Ising model on the compressed body-centred tetragonal lattice: how to share the energy among clusters

The infinite compressed body-centred tetragonal lattice consists of the integer points (x, y, z) with all three coordinates even or all odd, with metric R² = 2x² + 2y² + z². Each site has a spin σ = ±1, and H = Σ J σᵢσⱼ − Σ h σᵢ, counting each pair once, with couplings labelled by symmetry class.

class | R² | example | pairs per site
1 | 4 | (0,0,0) to (0,0,2) | 1
2 | 5 | (0,0,0) to (1,1,1) | 4
3 | 8 | (0,0,0) to (2,0,0) | 2
4 | 12 | (0,0,0) to (2,0,2) | 4

Bound the ground-state energy per site, E₀, for (J₁, J₂, J₃, J₄, h) = (3, 2, 1, 1, 7), (5, 2, 1, 1, 7) and (3, 3, 2, 2, 7).

With spatial averages M = ⟨σ⟩ and C = ⟨σᵢσⱼ⟩, the energy per site is E = J₁C₁ + 4J₂C₂ + 2J₃C₃ + 4J₄C₄ − hM. If a cluster's energy ε averages to E over its symmetry images, then E₀ ≥ min ε. Equal shares divide each coefficient by the number of such terms in the cluster. Optimized shares, from a linear program, move weight between terms that are congruent under the lattice's symmetries. Consistent marginals also allow differences of congruent products that are not in H, which average to zero too. Every bound is checked exactly on all states. The clusters need not be nested, and a site's letter also stands for its value.

sites | cluster | terms in M, C₁, C₂, C₃, C₄ | states up to symmetry
6 | a (0,0,0), b (2,0,0), c (1,−1,1), d (1,1,1), e (0,0,2), f (2,0,2) | 6, 2, 8, 3, 2 | 21
9 | a (0,0,0), b (2,0,0), c (0,2,0), d (2,2,0), e (1,1,1), f (0,0,2), g (2,0,2), k (0,2,2), l (2,2,2) | 9, 4, 8, 8, 8 | 68
11 | a (1,1,−1), b (0,0,0), c (2,0,0), d (0,2,0), e (2,2,0), f (1,1,1), g (0,0,2), k (2,0,2), l (0,2,2), m (2,2,2), o (1,1,3) | 11, 6, 16, 8, 8 | 246
14 | a (1,1,−1), b (0,0,0), c (2,0,0), d (0,2,0), e (2,2,0), f (1,−1,1), g (−1,1,1), k (3,1,1), l (1,3,1), m (0,0,2), o (2,0,2), p (0,2,2), r (2,2,2), s (1,1,3) | 14, 4, 24, 8, 16 | 1326

The 6-site cluster can be checked by hand. The table below lists its states up to symmetry, with their sums of the terms in M, C₁, C₂, C₃, C₄, and their energies.
For (3, 2, 1, 1, 7), equal shares for (M, C₁, C₂, C₃, C₄) are (−7/6, 3/2, 1, 2/3, 2), which gives ε₁ ≥ −22/3. Adding −(29/168)(a + b + e + f) + (29/84)(c + d) + (19/84)(ab + ef) − (19/42)cd + (17/56)(abc + abd + cef + def) − (17/56)(acd + bcd + cde + cdf), which averages to 0, gives ε₁′ ≥ −38/7.
For (5, 2, 1, 1, 7), equal shares are (−7/6, 5/2, 1, 2/3, 2), which gives ε₂ ≥ −28/3. Adding −(11/24)(a + b + e + f) + (11/12)(c + d) + (1/3)(ab + ef) − (2/3)cd + (1/8)(abc + abd + cef + def) − (1/8)(acd + bcd + cde + cdf), which averages to 0, gives ε₂′ ≥ −7.
For (3, 3, 2, 2, 7), equal shares are (−7/6, 3/2, 3/2, 4/3, 4), which gives ε₃ ≥ −29/3. Adding −(1/12)(a + b + e + f) + (1/6)(c + d) + (1/6)(ab + ef) − (1/3)cd, which averages to 0, gives ε₃′ ≥ −9.

abcdef | sums of its terms | 6ε₁ | 7ε₁′ | 6ε₂ | ε₂′ | 6ε₃ | 2ε₃′
++++++ | 6, 2, 8, 3, 2 | 60 | 70 | 72 | 12 | 120 | 40
+++++− | 4, 0, 4, 1, 0 | 0 | −5 | 0 | 0 | 16 | 5
++++−− | 2, −2, 0, 3, −2 | −44 | −38 | −56 | −7 | −56 | −18
+++−++ | 4, 2, 0, 1, 2 | 18 | 31 | 30 | 5 | 46 | 16
+++−+− | 2, 0, 0, −1, 0 | −18 | −16 | −18 | −3 | −22 | −7
+++−−− | 0, −2, 0, 1, −2 | −38 | −38 | −50 | −7 | −58 | −18
++−−++ | 2, 2, −8, 3, 2 | −8 | −36 | 4 | −4 | 4 | 0
++−−+− | 0, 0, −4, 1, 0 | −20 | −38 | −20 | −7 | −28 | −11
++−−−− | −2, −2, 0, 3, −2 | −16 | −32 | −28 | −7 | −28 | −10
+−+++− | 2, 2, 0, −1, −2 | −24 | −38 | −12 | −2 | −52 | −18
+−++−+ | 2, −2, 0, −1, 2 | −12 | −24 | −24 | −4 | 8 | 2
+−++−− | 0, 0, −4, 1, 0 | −20 | −15 | −20 | −1 | −28 | −9
+−+−+− | 0, 2, 0, −3, −2 | −18 | −21 | −6 | −1 | −54 | −18
+−+−−+ | 0, −2, 0, −3, 2 | −6 | −7 | −18 | −3 | 6 | 2
+−+−−− | −2, 0, 0, −1, 0 | 10 | 13 | 10 | 3 | 6 | 3
+−−−+− | −2, 2, 0, −1, −2 | 4 | 2 | 16 | 0 | −24 | −10
+−−−−+ | −2, −2, 0, −1, 2 | 16 | 16 | 4 | −2 | 36 | 10
+−−−−− | −4, 0, 4, 1, 0 | 56 | 64 | 56 | 8 | 72 | 23
−−++−− | −2, 2, −8, 3, 2 | 20 | 50 | 32 | 10 | 32 | 12
−−+−−− | −4, 2, 0, 1, 2 | 74 | 89 | 86 | 17 | 102 | 36
−−−−−− | −6, 2, 8, 3, 2 | 144 | 168 | 156 | 26 | 204 | 68

For (3, 2, 1, 1, 7), take σ = −1 only at (0,0,−2), (0,0,0), (1,1,1), (1,3,1), (0,0,4), (0,2,4), with periods (2,2,0), (2,−2,0), (1,1,7) (14-site cell). Its moments (M, C₁, C₂, C₃, C₄) are (1/7, −3/7, −1/7, 3/7, −5/7), so E₀ ≤ −38/7. The table gives a lowest state of each cluster under equal shares, and its lower bounds. Gaps, in brackets, are relative to the ordering energy (a uniformly random configuration’s energy minus this one’s), 38/7. An entry “same” repeats the bound to its left.

sites | lowest state | equal | optimized | marginals
6 | ++++−− | −22/3 (35%) | −35/6 (7.5%) | −38/7
9 | ++++−+−−+ | −19/3 (17%) | −6 (11%) | same
11 | +−−−−+++++− | −95/11 (59%) | −6 (11%) | −38/7
14 | +−−−−++++++++− | −23/3 (41%) | −6 (11%) | −28/5 (3.2%)

So E₀ = −38/7. On 6 sites equal shares pick ++++−−, which, averaged over the cluster's symmetries, gives ⟨c⟩ = 1 but ⟨a⟩ = 0, although these are congruent. On 6 sites optimized shares still allow ++++−− (1/2), +++−−− (1/6) and ++−−+− (1/3), which give ⟨acd⟩ = 1/6 but ⟨abc⟩ = 1/2.

For (5, 2, 1, 1, 7), take σ = −1 only where z ≡ 0, 1 mod 4 (4-site cell). Its moments are (0, −1, 0, 1, −1), so E₀ ≤ −7. Gaps, in brackets, are relative to the ordering energy, 7.

sites | lowest state | equal | optimized | marginals
6 | ++++−− | −28/3 (33%) | −43/6 (2.4%) | −7
9 | +++++−−−− | −70/9 (11%) | −36/5 (2.9%) | same
11 | +−−−−+++++− | −329/33 (42%) | −36/5 (2.9%) | −7
14 | +−−−−++++++++− | −29/3 (38%) | −36/5 (2.9%) | −7

So E₀ = −7.

For (3, 3, 2, 2, 7), take σ = −1 only where x − y ≡ 0 mod 4 (2-site cell). Its moments are (0, 1, 0, −1, −1), so E₀ ≤ −9. Gaps, in brackets, are relative to the ordering energy, 9.

sites | lowest state | equal | optimized | marginals
6 | +++−−− | −29/3 (7.4%) | −9 | same
9 | +−−+++−−+ | −88/9 (8.6%) | −46/5 (2.2%) | same
11 | +−−−−+++++− | −139/11 (40%) | −46/5 (2.2%) | −9
14 | −+−−++++++−−+− | −10 (11%) | −9 | same

So E₀ = −9. On 6 sites equal shares pick +++−−−, which gives ⟨cd⟩ = −1 but ⟨ab⟩ = 1. On 11 sites optimized shares still allow ++−−+++−−++ (2/5), ++−−+++−−+− (1/5), ++−−+−++++− (1/5) and −++++−+−−+− (1/5), which give ⟨afg⟩ = 0 but ⟨abg⟩ = 2/5.

The linear programs for the two largest clusters took 0.1 s on 11 sites and 0.5 s on 14 sites.